Raising a lower bound a few operators at a time: 6 electrons in 5 orbitals of hydrazoic acid with its N1–N2–N3 angle at 165°

Hydrazoic acid (HN₃, SMILES N=[N+]=[N-], with its heavy atoms numbered from the left), with its N1–N2–N3 angle set to 165°. Bond lengths in Å: N1–N2 1.19; N2–N3 1.12. We keep 6 electrons in 5 localized RHF/6-31G orbitals, and freeze the other 16. Filled in the mean field: 1 = σ(N1–N2), 2 = π(N2–N3), 3 = π(N1–N2). Empty: 4 = π*(N1–N2–N3), 5 = σ*(N1–N2).

Let a_p and b_p remove an up and a down electron from orbital p, and E_pq = a_p†a_q + b_p†b_q. Then H = Σ h_pq E_pq + ½ Σ (pq|rs) (E_pq E_rs − δ_qr E_ps) is defined by these rounded integrals, with h_pq = h_qp and (pq|rs) = (qp|rs) = (rs|pq). Any others are set to zero. That can drop small repulsion integrals, apart from their mean field, which we add to h. With that and the rounding, this H is only a model of the active space. Energies are in millihartree.
h11 = −4091, h22 = −2660, h33 = −2747, h44 = −2437, h55 = −2469, h15 = 82, h23 = −326, h24 = 385, h34 = 30
(11|11) = 872, (11|22) = 428, (11|33) = 562, (11|44) = 531, (11|55) = 792, (22|22) = 566, (22|33) = 333, (22|44) = 510, (22|55) = 399, (33|33) = 550, (33|44) = 437, (33|55) = 585, (44|44) = 533, (44|55) = 522, (55|55) = 802
(12|12) = 21, (13|13) = 55, (14|14) = 30, (15|15) = 179, (23|23) = 34, (24|24) = 145, (25|25) = 13, (34|34) = 120, (35|35) = 32, (45|45) = 35
(11|15) = −38, (11|23) = 81, (11|24) = −147, (11|34) = 9, (22|15) = −86, (22|23) = 7, (22|24) = 29, (22|34) = −113, (33|15) = 65, (33|23) = 27, (33|24) = −77, (33|34) = 97, (44|15) = −56, (44|23) = 27, (44|24) = −35, (44|34) = −50, (55|15) = 25, (55|23) = 63, (55|24) = −135, (55|34) = 57
(12|13) = 25, (12|14) = −21, (12|25) = −15, (12|35) = −7, (12|45) = 22, (13|14) = −14, (13|25) = −17, (13|35) = 18, (13|45) = 39, (14|25) = 17, (14|35) = 20, (14|45) = −18, (15|23) = −32, (15|24) = 39, (15|34) = 105, (23|24) = −66, (23|34) = −13, (24|34) = −13, (25|35) = 6, (25|45) = −18, (35|45) = 7

E₀ is the lowest energy of this finite-basis H for N↑ = 3 up and N↓ = 3 down electrons. Write u_p = a_p†a_p and d_p = b_p†b_p for the occupations. ⟨H⟩ is linear in the moments, the expectation values of normal-ordered products, which make up the reduced density matrices (RDMs). As H is real, we can take the state to be real, so that a product and its adjoint have the same moment. We also average every state over exchanging up and down, so that ⟨d1⟩ = ⟨u1⟩ and so on. Minimizing ⟨H⟩ over all values of the moments that meet a chosen set of necessary conditions is a semidefinite program, and gives a lower bound (the variational 2-RDM method, or bootstrap).

The N-representability conditions that we impose are:
- Sum rules: ⟨(N↑ − 3)X⟩ = ⟨(N↓ − 3)X⟩ = 0, where X is 1, a_p†a_q or b_p†b_q.
- Box bounds: a product of occupations has a moment between 0 and 1, and any other moment is within ±0.5.
- ⟨A†A⟩ ≥ 0 for each single operator A that is a product of one or two creators or annihilators.
- The square O†O has ⟨O†O⟩ ≥ 0 for every real combination O of the operators in a chosen basis, so that their moment matrix ⟨A†B⟩ is positive semidefinite. It has a block for each way of changing N↑ and N↓, up to exchanging them: a†a (with b†b and 1), a†b, aa, ba, a†a†, a†b†, a and a†. Complete blocks give the P (pair), Q (hole pair) and G (particle–hole) conditions.

This H is small enough to diagonalize, so we do that first. To make a trial state, we take the main kets of the exact lowest state, and optimize and round their amplitudes. This trial state, which we don't normalize, gives an upper bound. In its kets, pq creates the singlet pair a_p†b_q† + a_q†b_p†, and pp creates a_p†b_p†.
ψ = 500|11 22 33⟩ − 67|11 33 44⟩ − 61|11 22 44⟩ − 27|11 23 44⟩ − 26|22 33 55⟩ − 16|15 22 34⟩ − 14|11 22 34⟩ − 8|11 22 55⟩ − 7|11 24 33⟩ + 7|13 22 45⟩ − 6|15 22 44⟩ − 5|22 33 44⟩ + 5|22 44 55⟩ + 4|12 33 45⟩ + 4|15 22 33⟩ + 4|33 44 55⟩ − 3|15 23 44⟩ − 3|15 24 33⟩
Its energy is U ≈ −11998.384, and its correlation energy, counted from its first ket, is 62. The orbitals hold 1.99, 1.96, 1.96, 0.08 and 0.01 electrons. By the gap we mean U minus the lower bound, and by a gain or loss a rise or fall of the lower bound. We also solve with complete blocks beforehand, and use that bound and E₀ to judge our progress and decide when to stop.

We start from 61 operators, and add 3 by a quick search that, after each solve, takes the candidate with the highest estimated gain per operator. That gives this basis:
Complete blocks: a†a, a†a†
Block a†b†: a2†b2†, a3†b3†, a4†b4†
The bound is then −12009.81.

At each step we look for single operators or small groups that would rule out the current minimizer, and shortlist them, mainly by cheap estimates that use ψ. We try each candidate by solving again, and keep the one that raises the bound most per operator. Those that we show or work through are picked afterwards: the winner, and a sample that favours large gains and violations. Choices are made before rounding, and ties or very near ties are broken arbitrarily. Gains, losses and computed bounds follow from the rounded gaps, so a very small gain or loss shows as zero. Moments, matrix entries, weights and other diagnostics are each rounded from unrounded values, so they can disagree in the last digits, or show as zero when small. Numbers are computed in floating point unless they are called proved. Proved bounds are rounded outwards, and the windows between them come from the printed numbers, as do percentages. By the minimizer we mean the optimal moments, taken near their analytic centre if they aren't unique.

The dual solution is a certificate: it writes ⟨H⟩ as the bound plus nonnegative terms, such as weighted squares. A term's slack is its value in ψ, so the slacks add up to the gap and show where the bound, or ψ, falls short. In a tight certificate, an operator's square can therefore have a large weight only if the operator nearly annihilates ψ. A certificate's split into squares isn't unique, so squares that we quote in different places can come from different splits. If a square averages to −v at the minimizer, forcing it up to zero should raise the bound by about kv²/2, where k is its stiffness. A new operator often gains more than that, since it allows other squares too. One extra solve gives the stiffness of every square: 1/k = gᵀ(∇²Φ)⁻¹g, where g is the gradient of that average with respect to the independent moments, and Φ = −μ Σ log det is the interior-point solver's barrier, summed over the blocks and scalar inequalities, at the central path's point with μ = gap/200.

Step 1. The gap is 11.43. We try 16 candidates, and show 6.
Slack in each block or other part of the certificate, leaving out any that rounds to zero: single operators 0.2, a†a 10.3, a†a† 0.7, a†b† 0.2.
(a) The minimizer has ⟨a3†b3†b5a5⟩ = −0.053 (−0.02 in ψ; coefficient 64 in ⟨H⟩, counting every term with this moment), ⟨a1†b1†b5a5⟩ = −0.070 (−0.052 in ψ; coefficient 358 in ⟨H⟩), ⟨u1d1⟩ = 0.98, ⟨u3d3⟩ = 0.94, ⟨u5d5⟩ = 0.0018 and ⟨a1†b1†b3a3⟩ = −0.01. For O = b5a5 + 0.1 b1a1 + 0.06 b3a3,
⟨O†O⟩ = ⟨u5d5⟩ + 0.01⟨u1d1⟩ + 0.0036⟨u3d3⟩ + 0.2⟨a1†b1†b5a5⟩ + 0.12⟨a3†b3†b5a5⟩ + 0.012⟨a1†b1†b3a3⟩ = 0.0018 + 0.0098 + 0.0034 − 0.0140 − 0.0064 − 0.0001 = −0.0055, against 0.0042 in ψ.
Adding b1a1, b3a3 and b5a5 would give the enlarged matrix the lowest eigenvalue −0.0062, whose eigenvector's square has stiffness 15000, which suggests a gain of 0.29. They gain 0.40.
(b) The minimizer has ⟨u3d3⟩ = 0.941 (0.972 in ψ) and ⟨d3a3†a4⟩ = −0.042 (−0.028 in ψ; coefficient 388 in ⟨H⟩). For A = a3†b3†, B = a3†b4† and C = a2†b2†,
⟨A†A⟩ = 1 − 2⟨u3⟩ + ⟨u3d3⟩ = 0.019
⟨A†B⟩ = −⟨a3†a4⟩ + ⟨d3a3†a4⟩ = −0.022, ⟨B†B⟩ = 1 − ⟨u3⟩ − ⟨u4⟩ + ⟨u3d4⟩ = 0.012
⟨A†C⟩ = ⟨a2†b2†b3a3⟩ = 0.020, ⟨B†C⟩ = ⟨a2†b2†b4a3⟩ = 0.007, ⟨C†C⟩ = 1 − 2⟨u2⟩ + ⟨u2d2⟩ = 0.022
So O = A + 0.9B − 0.7C has ⟨O†O⟩ = −0.037, against 0.0016 in ψ.
Adding a3†b4† would give eigenvalue −0.016 and stiffness 25000, so we expect 3.2. It gains 3.97.
Gains from other candidates: a1†b5 and a5†b1 → 0.24; a1†b1† → 0.55; a2†b3† → 0.20; a5†b5† → 0.47.
We keep a3†b4†, which puts a pair into π(N1–N2) and π*(N1–N2–N3). Since a3†b4† puts an electron into the nearly full π(N1–N2), it nearly annihilates ψ, and its square averages to only 0.0040 there. The new certificate has a3†b4† in the square of a3†b3† + 0.99 a3†b4† − 0.94 a2†b2† − 0.04 a4†b4†, with weight 154, and its cross terms with a3†b4† supply 307 of the coefficient 388 of ⟨d3a3†a4⟩ in ⟨H⟩.

Step 2. The gap is 7.46. We try 14 candidates, and show 9.
Slack by part: single operators 0.2, a†a 6.3, a†a† 0.5, a†b† 0.5.
Terms with most slack, taking at most one from each block: the square of a1†a5 + b1†b5 + 0.61 a3†a4 + 0.61 b3†b4 + … with weight 323 has 1.2; the square of a1†a4† + 0.52 a3†a5† + 0.34 a2†a5† + 0.16 a1†a2† + … with weight 624 has 0.36; the square of a2†b2† − 0.76 a3†b4† − 0.55 a3†b3† + 0.1 a4†b4† with weight 248 has 0.31.
(a) The minimizer has ⟨a3†b3†b5a5⟩ = −0.06 (−0.02 in ψ; coefficient 64 in ⟨H⟩) and ⟨u3d3⟩ = 0.964 (0.972 in ψ). For A = a3†b3†, B = a2†b2†, C = a4†b4† and D = a5†b5†,
⟨A†A⟩ = 1 − 2⟨u3⟩ + ⟨u3d3⟩ = 0.0182
⟨A†B⟩ = ⟨a2†b2†b3a3⟩ = 0.0159, ⟨B†B⟩ = 1 − 2⟨u2⟩ + ⟨u2d2⟩ = 0.0213
⟨A†C⟩ = ⟨a3†b3†b4a4⟩ = −0.121, ⟨B†C⟩ = ⟨a2†b2†b4a4⟩ = −0.137, ⟨C†C⟩ = 1 − 2⟨u4⟩ + ⟨u4d4⟩ = 0.938
⟨A†D⟩ = ⟨a3†b3†b5a5⟩ = −0.057, ⟨B†D⟩ = ⟨a2†b2†b5a5⟩ = −0.031, ⟨C†D⟩ = ⟨a4†b4†b5a5⟩ = −0.01, ⟨D†D⟩ = 1 − 2⟨u5⟩ + ⟨u5d5⟩ = 0.98
So O = A + 0.8B + 0.25C + 0.1D has ⟨O†O⟩ = −0.0065, against 0.0078 in ψ.
Adding a5†b5† would give eigenvalue −0.0041 and stiffness 53000, so we expect 0.45. It gains 0.75.
(b) The minimizer has ⟨a1†b1†b2a2⟩ = −0.012 (0.001 in ψ; coefficient 42 in ⟨H⟩), ⟨a1†b1†b4a4⟩ = −0.054 (−0.01 in ψ; coefficient 60 in ⟨H⟩), ⟨u1⟩ = 0.992, ⟨u2⟩ = 0.975, ⟨u4⟩ = 0.05, ⟨u1d1⟩ = 0.984, ⟨u2d2⟩ = 0.971, ⟨u4d4⟩ = 0.04 and ⟨a2†b2†b4a4⟩ = −0.137. For O = a1†b1† + 0.9 a2†b2† + 0.2 a4†b4†,
⟨O†O⟩ = [1 − 2⟨u1⟩ + ⟨u1d1⟩] + 0.81[1 − 2⟨u2⟩ + ⟨u2d2⟩] + 0.04[1 − 2⟨u4⟩ + ⟨u4d4⟩] + 1.8⟨a1†b1†b2a2⟩ + 0.4⟨a1†b1†b4a4⟩ + 0.36⟨a2†b2†b4a4⟩ = 0.000 + 0.017 + 0.038 − 0.022 − 0.022 − 0.049 = −0.038, against 0.0073 in ψ.
Adding a1†b1† would give eigenvalue −0.026 and stiffness 2400, so we expect 0.81. It gains 0.51.
Gains from other candidates: a1†b5 and a5†b1 → 0.21; a1†b2†, a1†b3† and a5†b4† → 0.20; a1†b5† → 0.09; a2†b1†, a3†b1† and a4†b5† → 0.20; a2†b3† → 0.12; a2†b4† → 0.26; a4†b2† → 0.63.
We keep a5†b5†, which puts a pair into σ*(N1–N2).

Step 3. The gap is 6.71. We try 14 candidates, and show 8.
The off-diagonal moments that lower the minimizer's energy most, relative to ψ, are ⟨a1†b1†b5a5⟩ = −0.065 (−0.052 in ψ; coefficient 358 in ⟨H⟩), ⟨a2†b2†b4a4⟩ = −0.137 (−0.128 in ψ; coefficient 290 in ⟨H⟩) and ⟨a2†a3⟩ = 0.0139 (0.0120 in ψ; coefficient −1304 in ⟨H⟩).
The minimizer has ⟨a1†b1†b2a2⟩ = −0.011 (0.001 in ψ; coefficient 42 in ⟨H⟩). For A = a1†b1†, B = a2†b2† and C = a4†b4†,
⟨A†A⟩ = 1 − 2⟨u1⟩ + ⟨u1d1⟩ = 0
⟨A†B⟩ = ⟨a1†b1†b2a2⟩ = −0.011, ⟨B†B⟩ = 1 − 2⟨u2⟩ + ⟨u2d2⟩ = 0.021
⟨A†C⟩ = ⟨a1†b1†b4a4⟩ = −0.016, ⟨B†C⟩ = ⟨a2†b2†b4a4⟩ = −0.137, ⟨C†C⟩ = 1 − 2⟨u4⟩ + ⟨u4d4⟩ = 0.94
So O = A + 0.9B + 0.2C has ⟨O†O⟩ = −0.021, against 0.0073 in ψ.
Adding a1†b1† would give eigenvalue −0.021 and stiffness 2600, so we expect 0.57. It gains 0.64.
Other candidates:
add | lowest eigenvector of the enlarged matrix | eigenvalue −v | eigenvector's square in ψ | k | kv²/2 | gain
a1†b5, a4†b2, a5†b1 | a1†b5 − 0.07 a5†b1 − 0.03 a4†b2 | −0.0043 | 0.00089 | 51000 | 0.47 | 0.31
a1†b5, a4†b3, a5†b1 | a1†b5 − 0.07 a5†b1 − 0.03 a4†b3 | −0.0042 | 0.00051 | 52000 | 0.46 | 0.31
a1†b5, a5†b1 | a1†b5 − 0.07 a5†b1 | −0.0034 | 0.00045 | 61000 | 0.35 | 0.23
a1†b2†, a1†b3† | 0.8 a1†b2† + 0.6 a1†b3† | −0.0034 | 0.0018 | 25000 | 0.14 | 0.13
a1†b5† | 0.6 a3†b4† − 0.5 a2†b2† + 0.5 a3†b3† − 0.3 a1†b5† + … | −0.00069 | 0.0016 | 110000 | 0.03 | 0.07
a2†b3† | 0.7 a2†b3† − 0.7 a2†b2† + 0.2 a3†b4† − 0.2 a3†b3† + … | −0.0018 | 0.00075 | 28000 | 0.05 | 0.10
a4†b2† | 0.7 a4†b2† − 0.6 a3†b3† − 0.3 a3†b4† + 0.2 a2†b2† + … | −0.0045 | 0.00014 | 29000 | 0.29 | 0.57
We keep a1†b1†, which puts a pair into σ(N1–N2). To see why a1†b1† and a5†b5† go together, note that a1†b1†|22 33 55⟩ = a5†b5†|11 22 33⟩. These kets have amplitudes −26 and 500 in ψ, so they cancel in a1†b1† + 0.052 a5†b5†. Its square averages to 0.00013 in ψ, against 0.0028 for a1†b1† alone. The new certificate has a1†b1† in the square of a1†b1† + 0.2 a3†b3† + 0.08 a2†b2† + 0.07 a5†b5† + …, with weight 95, and its cross terms with a1†b1† supply 38 of the coefficient 110 of ⟨a1†b1†b3a3⟩ in ⟨H⟩.

Step 4. The gap is 6.07. We try 14 candidates, and show 7.
The minimizer has ⟨a1†b2†b1a2⟩ = −0.006 (0.000 in ψ; coefficient 42 in ⟨H⟩) and ⟨u2⟩ = 0.975 (0.980 in ψ). For A = a1†b1 and B = a2†b2,
⟨A†A⟩ = ⟨u1⟩ − ⟨u1d1⟩ = 0.0035
⟨A†B⟩ = −⟨a1†b2†b1a2⟩ = 0.0064, ⟨B†B⟩ = ⟨u2⟩ − ⟨u2d2⟩ = 0.0037
So O = A − B has ⟨O†O⟩ = −0.0056, against 0.0075 in ψ.
Adding a1†b1 and a2†b2 would give eigenvalue −0.0028 and stiffness 8900, so we expect 0.03. They gain 0.04.
Other candidates:
add | eigenvector | −v | in ψ | k | kv²/2 | gain
a2†b3†, a2†b4†, a3†b2† | 0.6 a2†b3† + 0.5 a3†b2† − 0.5 a2†b4† − 0.3 a2†b2† + … | −0.0084 | 0.00029 | 13000 | 0.46 | 1.52
a2†b3†, a3†b2† | 0.6 a2†b3† + 0.6 a3†b2† − 0.3 a2†b2† − 0.2 a3†b3† + … | −0.0068 | 0.00064 | 5300 | 0.12 | 0.27
a2†b3†, a3†b2†, a4†b2† | 0.6 a3†b2† + 0.5 a2†b3† − 0.5 a4†b2† − 0.3 a2†b2† + … | −0.0086 | 0.00030 | 13000 | 0.48 | 1.53
a2†b4† | 0.7 a2†b4† − 0.6 a3†b3† − 0.2 a3†b4† + 0.2 a1†b1† + … | −0.0043 | 0.00017 | 22000 | 0.20 | 0.26
a4†b2† | 0.7 a4†b2† − 0.6 a3†b3† − 0.3 a3†b4† + 0.2 a2†b2† + … | −0.0052 | 0.00012 | 28000 | 0.38 | 0.61
a4†b3† | 0.6 a3†b3† − 0.5 a2†b2† + 0.4 a3†b4† + 0.4 a4†b3† + … | −0.0019 | 0.0015 | 100000 | 0.18 | 0.38
We keep a4†b2†, which puts a pair into π(N2–N3) and π*(N1–N2–N3). Since a4†b2† puts an electron into the nearly full π(N2–N3), it nearly annihilates ψ, and its square averages to only 0.0004 there. The new certificate has a4†b2† in the square of a2†b2† − 0.77 a3†b4† − 0.71 a3†b3† + 0.64 a4†b2† + …, with weight 172.

Step 5. The gap is 5.46. We try 14 candidates, and show 7.
Terms with most slack: the square of a1†a5 + b1†b5 + 0.68 a3†a4 + 1.26 + … with weight 319 has 0.7; the square of a1†a4† + 0.52 a3†a5† + 0.33 a2†a5† + 0.32 a1†a2† + … with weight 571 has 0.34.
The minimizer has ⟨u2d3⟩ = 0.954 (0.961 in ψ) and ⟨a2†b3†b2a3⟩ = −0.003 (0.003 in ψ; coefficient 68 in ⟨H⟩). For A = a2†b3†, B = a3†b2† and C = a4†b4†,
⟨A†A⟩ = 1 − ⟨u2⟩ − ⟨u3⟩ + ⟨u2d3⟩ = 0.003
⟨A†B⟩ = ⟨a2†b3†b2a3⟩ = −0.0033, ⟨B†B⟩ = 1 − ⟨u2⟩ − ⟨u3⟩ + ⟨u2d3⟩ = 0.003
⟨A†C⟩ = ⟨a2†b3†b4a4⟩ = 0.053, ⟨B†C⟩ = ⟨a2†b3†b4a4⟩ = 0.053, ⟨C†C⟩ = 1 − 2⟨u4⟩ + ⟨u4d4⟩ = 0.94
So O = A + B − 0.1C has ⟨O†O⟩ = −0.012, against 0.0003 in ψ.
Adding a2†b3† and a3†b2† would give eigenvalue −0.010 and stiffness 8900, so we expect 0.45. They gain 0.92, and separately they gain 0.58 and 0.65.
Other candidates:
add | eigenvector | −v | in ψ | k | kv²/2 | gain
a1†b1, a2†b2 | 0.7 a1†b1 − 0.7 a2†b2 | −0.0028 | 0.0037 | 10000 | 0.04 | 0.04
a2†b3† | 0.7 a2†b3† − 0.5 a2†b2† + 0.3 a3†b4† − 0.2 a4†b2† + … | −0.0042 | 0.00061 | 37000 | 0.33 | 0.58
a2†b3†, a2†b4†, a3†b2† | 0.6 a2†b3† + 0.6 a3†b2† − 0.3 a4†b2† − 0.3 a2†b4† + … | −0.011 | 0.0003 | 8900 | 0.54 | 1.09
a2†b4† | 0.7 a2†b4† + 0.5 a3†b4† + 0.4 a3†b3† + 0.2 a4†b2† + … | −0.00084 | 0.0013 | 25000 | 0.01 | 0.01
a3†b2† | 0.7 a3†b2† − 0.6 a4†b2† − 0.4 a2†b2† − 0.2 a3†b3† + … | −0.0050 | 0.00020 | 36000 | 0.45 | 0.65
a4†b3† | 0.6 a3†b3† + 0.5 a4†b3† + 0.4 a3†b4† − 0.4 a2†b2† + … | −0.0019 | 0.0020 | 43000 | 0.08 | 0.20
We keep a3†b2†, which puts a pair into π(N2–N3) and π(N1–N2). Note that a3†b2†|11 23 44⟩ = −a4†b4†|11 22 33⟩. These kets have amplitudes −27 and 500 in ψ, so they cancel in a3†b2† − 0.054 a4†b4†. Its square averages to 0.000067 in ψ, against 0.0028 for a3†b2† alone. The new certificate has a3†b2† in the square of a3†b2† − 0.83 a4†b2† − 0.29 a2†b2† − 0.08 a4†b4† + …, with weight 149, and its cross terms with a3†b2† supply −246 of the coefficient −452 of ⟨d2a3†a4⟩ in ⟨H⟩.

Step 6. The gap is 4.81. We try 12 candidates, and show 7.
Off the diagonal, the energy is lowered most by ⟨a1†b1†b5a5⟩ = −0.064 (−0.052 in ψ; coefficient 358 in ⟨H⟩), ⟨a2†b2†b4a4⟩ = −0.136 (−0.128 in ψ; coefficient 290 in ⟨H⟩), ⟨a3†b3†b4a4⟩ = −0.125 (−0.117 in ψ; coefficient 240 in ⟨H⟩) and ⟨a1†b2†b5a4⟩ = −0.031 (−0.008 in ψ; coefficient 68 in ⟨H⟩).
add | eigenvector | −v | in ψ | k | kv²/2 | gain
a1†b1, a2†b2 | 0.7 a2†b2 − 0.7 a1†b1 | −0.0038 | 0.0037 | 14000 | 0.10 | 0.06
a1†b2†, a2†b1† | 0.7 a1†b2† + 0.7 a2†b1† | −0.0063 | 0.00056 | 13000 | 0.26 | 0.11
a1†b2†, a2†b1†, a4†b5† | 0.7 a1†b2† + 0.7 a2†b1† + 0.03 a4†b5† | −0.0072 | 0.00056 | 13000 | 0.34 | 0.17
a1†b2†, a2†b1†, a5†b4† | 0.7 a2†b1† + 0.7 a1†b2† + 0.03 a5†b4† | −0.0072 | 0.00056 | 13000 | 0.34 | 0.17
a2†b3† | 0.7 a2†b3† + 0.6 a3†b2† − 0.3 a4†b2† + 0.2 a3†b4† + … | −0.0033 | 0.00049 | 24000 | 0.13 | 0.27
a2†b4† | 0.7 a2†b4† − 0.6 a3†b2† − 0.2 a3†b4† − 0.2 a3†b3† + … | −0.0012 | 0.00007 | 110000 | 0.08 | 0.20
a4†b3† | 0.5 a3†b2† + 0.5 a4†b3† + 0.4 a3†b3† − 0.4 a4†b2† + … | −0.0015 | 0.00076 | 130000 | 0.15 | 0.26
We keep a2†b3†, which puts a pair into π(N2–N3) and π(N1–N2).

Step 7. The gap is 4.54. We try 12 candidates, and show 8.
add | eigenvector | −v | in ψ | k | kv²/2 | gain
a1†b1, a2†b2 | 0.7 a2†b2 − 0.7 a1†b1 | −0.0036 | 0.0037 | 14000 | 0.09 | 0.05
a1†b2†, a2†b1† | 0.7 a1†b2† + 0.7 a2†b1† | −0.0062 | 0.00056 | 13000 | 0.25 | 0.10
a1†b2†, a2†b1†, a4†b5† | 0.7 a1†b2† + 0.7 a2†b1† + 0.03 a4†b5† | −0.0072 | 0.00056 | 13000 | 0.34 | 0.22
a1†b2†, a2†b1†, a5†b4† | 0.7 a2†b1† + 0.7 a1†b2† + 0.03 a5†b4† | −0.0072 | 0.00056 | 13000 | 0.34 | 0.22
a1†b2†, a4†b5† | a1†b2† + 0.03 a4†b5† | −0.0010 | 0.00088 | 180000 | 0.09 | 0.10
a2†b1†, a5†b4† | a2†b1† + 0.03 a5†b4† | −0.0010 | 0.00088 | 180000 | 0.09 | 0.10
a2†b4† | 0.7 a2†b4† − 0.5 a3†b4† − 0.4 a3†b3† + 0.3 a4†b2† + … | −0.00082 | 0.00014 | 180000 | 0.06 | 0.17
a4†b3† | 0.6 a4†b2† − 0.5 a3†b3† − 0.5 a4†b3† + 0.3 a2†b2† + … | −0.00082 | 0.00043 | 180000 | 0.06 | 0.13
We keep a2†b4†, which puts a pair into π(N2–N3) and π*(N1–N2–N3).

Step 8. The gap is 4.37. We try 20 candidates, and show 4.
Gains from some candidates: a1†b1 and a2†b2 → 0.05; a3†b1, a3†b5 and a4†b5 → 0.00; a1†b2†, a2†b1† and a4†b5† → 0.19; a4†b3† → 0.05.
A larger group can help where its members can't. So when progress is slow, we may also add many of a block's operators at once, and repeatedly drop those that the certificate needs least. Of the groups along the way that are small enough for one step (never over 14) and keep over 15% of the gain that the pruning starts with, we take the one that gains most per operator. Blocks that are hardly violated or lack fewer than four operators are left out. A dash means that the operators added gain too little to be worth pruning, or that pruning left no such group.
block | lowest eigenvalue if complete | missing operators | gain from all | group left by pruning | its gain | per operator
a†b | −0.010 | 25 | 1.14 | a1†b5, a2†b4, a3†b2, a3†b3, a3†b4, a4†b2, a4†b3, a5†b1 | 0.77 | 0.10
ba | −0.0053 | 25 | 0.45 | b1a1, b2a2, b3a2, b2a3, b3a3, b4a4, b5a5 | 0.25 | 0.036
a†b† | −0.010 | 15 | 0.85 | a1†b2†, a1†b3†, a1†b4†, a1†b5†, a2†b1†, a3†b1†, a3†b5†, a4†b1†, a4†b3†, a4†b5†, a5†b1†, a5†b2†, a5†b3†, a5†b4† | 0.83 | 0.059
We keep a1†b5, a2†b4, a3†b2, a3†b3, a3†b4, a4†b2, a4†b3 and a5†b1.

Step 9. The gap is 3.60. We try 23 candidates, and show 7.
Terms with most slack: the square of a4†a5 − b4†b5 − 0.75 a1†a4 + 0.75 b1†b4 + … with weight 70 has 0.5; the square of a3†b3† + 0.74 a2†b2† + 0.4 a3†b4† − 0.39 a4†b2† + … with weight 166 has 0.21.
Gains from some candidates: a1†b1, a2†b2 and a2†b3 → 0.13; a1†b1 and a2†b3 → 0.09; a1†b1 and a5†b5 → 0.14; a2†b2 → 0.04; b5a1 and b1a5 → 0.00; a1†b3† and a2†b1† → 0.06; a1†b5† → 0.01.
We again try pruning whole blocks.
block | lowest eigenvalue if complete | missing operators | gain from all | group left by pruning | its gain | per operator
a†b | −0.0039 | 17 | 0.37 | a1†b1, a5†b5 | 0.14 | 0.070
ba | −0.0070 | 25 | 0.34 | b1a1, b2a2, b3a2, b2a3, b3a3, b4a4, b5a5 | 0.26 | 0.037
a†b† | −0.0031 | 15 | 0.63 | a1†b5†, a5†b1† | 0.16 | 0.080
We keep a1†b5† and a5†b1†.

Step 10. The gap is 3.44. We try 24 candidates, and show 6.
Gains from some candidates: a1†b1 and a5†b5 → 0.14; a2†b3 → 0.03; b1a1, b3a3 and b5a5 → 0.07; a1†b2† and a2†b1† → 0.02; a1†b2† and a4†b1† → 0.05; a1†b4† and a2†b1† → 0.05.
We again try pruning whole blocks.
block | lowest eigenvalue if complete | missing operators | gain from all | group left by pruning | its gain | per operator
a†b | −0.0037 | 17 | 0.38 | a1†b1, a5†b5 | 0.14 | 0.070
ba | −0.0080 | 25 | 0.54 | b1a1, b2a2, b3a3, b4a4, b5a5 | 0.37 | 0.074
a†b† | −0.0038 | 13 | 0.47 | a1†b4†, a2†b1†, a2†b5†, a3†b1†, a3†b5†, a4†b1†, a4†b5†, a5†b2†, a5†b3†, a5†b4† | 0.41 | 0.041
We keep b1a1, b2a2, b3a3, b4a4 and b5a5.

Step 11. The gap is 3.07. We try 36 candidates, and show 6.
Slack by part: single operators 0.03, a†a 2.19, a†b 0.14, ba 0.14, a†a† 0.26, a†b† 0.31.
Gains from some candidates: a1†b1, a2†b2 and a2†b3 → 0.13; a1†b1 and a2†b3 → 0.11; a1†b1 and a5†b5 → 0.11; b3a2 → 0.04; b3a2 and b2a3 → 0.09; a1†b2† and a2†b1† → 0.01.
We again try pruning whole blocks.
block | lowest eigenvalue if complete | missing operators | gain from all | group left by pruning | its gain | per operator
a†b | −0.0037 | 17 | 0.64 | a1†b1, a4†b4, a5†b5 | 0.25 | 0.083
ba | −0.0024 | 20 | 0.17 | b2a4, b3a4 | 0.09 | 0.045
a†b† | −0.0032 | 13 | 0.63 | a1†b4†, a2†b1†, a2†b5†, a3†b1†, a3†b5†, a4†b1†, a4†b5†, a5†b2†, a5†b3†, a5†b4† | 0.58 | 0.058
We keep a1†b1, a4†b4 and a5†b5.

With 25 operators added, the bound is −12001.201 and the gap is 2.817. We stop here to keep the program small.

To judge what completing one block would gain, we can add up kv²/2 over the negative eigenvectors that it would have at the last minimizer:
block | lowest eigenvalue | Σ kv²/2 | gain
a†b | −0.0018 | 0.11 | 0.384
aa | 0.0009 | 0 | 0.000
ba | −0.0046 | 0.24 | 0.310
a†b† | −0.0028 | 0.23 | 0.601
Completing every block, which gives all of P, Q and G, would leave a gap of 1.965. Adding the T1 and T2 conditions as well, ⟨O†O + OO†⟩ ≥ 0 for every cubic O, would leave 0.286.

Call an orbital full if it holds over 1.5 electrons in ψ, empty if under 0.5, and otherwise half-full. This is what the bound loses when a whole class of operators is taken out of the basis, leaving aside the constant and any linear operators:
takes electrons from | puts them into | operators | loss
full | full | 21 | 786
empty | full | 15 | 814
full | empty | 15 | 384
empty | empty | 10 | 359
full, full | – | 3 | 0.41
empty, empty | – | 2 | 0.41
– | full, full | 8 | 11.03
– | empty, full | 11 | 4.76
– | empty, empty | 3 | 9.30

A cheaper search takes the candidate with the highest score per operator at each step, without trying the others. Let −v be the lowest eigenvalue that the candidate's block would have at the minimizer, and s the average in ψ of that eigenvector's square. From the same start, each score picks up to 15 operators, and stops sooner if it finds no candidate that fits. These are its picks, and the gap after each:
By the violation v: a1†b1† → 10.88; a3†b4† → 6.95; a5†b5† → 6.07; a4†b2† → 5.46; a3†b2† → 4.81; a2†b3† → 4.54; a1†b2† and a2†b1† → 4.44; a1†b3†, a3†b1†, a4†b5† and a5†b4† → 4.02; a1†b4† and a5†b3† → 3.87; a5†b2† → 3.78.
By the relative violation v/(v + s): a2†b4† → 8.33; a2†b3† → 7.55; a3†b2† → 7.13; a4†b3† → 5.96; a1†b1† → 5.46; a4†b2† → 5.30; a5†b5† → 4.37; a3†b4† → 4.32; a1†b2† and a2†b1† → 4.20; a4†b5† → 4.13; a3†b1† → 4.11; a5†b4† → 4.07; a1†b3† → 3.90; a3†b5† → 3.87.
By their product v²/(v + s): a1†b1† → 10.88; a3†b4† → 6.95; a5†b5† → 6.07; a4†b2† → 5.46; a3†b2† → 4.81; a2†b3† → 4.54; a1†b2† and a2†b1† → 4.44; a1†b3†, a3†b1†, a4†b5† and a5†b4† → 4.02; a1†b4† and a5†b3† → 3.87; a2†b4† → 3.77.
By the estimate kv²/2, capped at gap × v/(v + s): a3†b4† → 7.46; a1†b1† → 6.95; a5†b5† → 6.07; a4†b2† → 5.46; a3†b2† → 4.81; a4†b3† → 4.55; a1†b2† and a2†b1† → 4.43; a2†b4† → 4.22; a4†b5† → 4.13; a1†b3†, a3†b1† and a5†b4† → 3.90; a1†b4† and a5†b3† → 3.77.
The search above, which also added many operators at once and pruned them, left 3.60 after 15 operators.

The sum-of-squares certificate for the conditions that we chose, rounded to rational numbers and verified in exact arithmetic, proves E₀ ≥ −12001.201. These are some of its main squares:
weight | operator | slack
880 | b1†b5 + 0.56 a1†a5 + 0.3 b3†b4 + 0.17 b2†b4 + … | 0.27
608 | a1†a5 + 0.35 a3†a4 + 0.21 a2†a4 + 0.17 d3 + … | 0.13
409 | a2†b2† + 0.26 a4†b2† + 0.25 a2†b4† − 0.22 a2†b3† + … | 0.04
255 | a2†b4 + 0.22 a1†b5 + 0.2 a1†b1 − 0.19 a4†b4 + … | 0.09
160 | u2 + 0.79 u3 + 0.76 u4 − 2.23 + … | 0.20
151 | d2 + 0.78 d3 + 0.68 d4 − 1.8 + … | 0.17
Note that u2|11 22 33⟩ = |11 22 33⟩. So this ket of ψ is annihilated by u2 − 1. Its square averages to 0.020 in ψ, against 1.0 for u2 alone.

With the trial state, we have proved −12001.201 ≤ E₀ ≤ −11998.383, a window of 2.818, or 4.5% of ψ's correlation energy. Our earlier diagonalization gave E₀ ≈ −11998.634, so the lower bound is off by 2.567 and the upper by 0.251.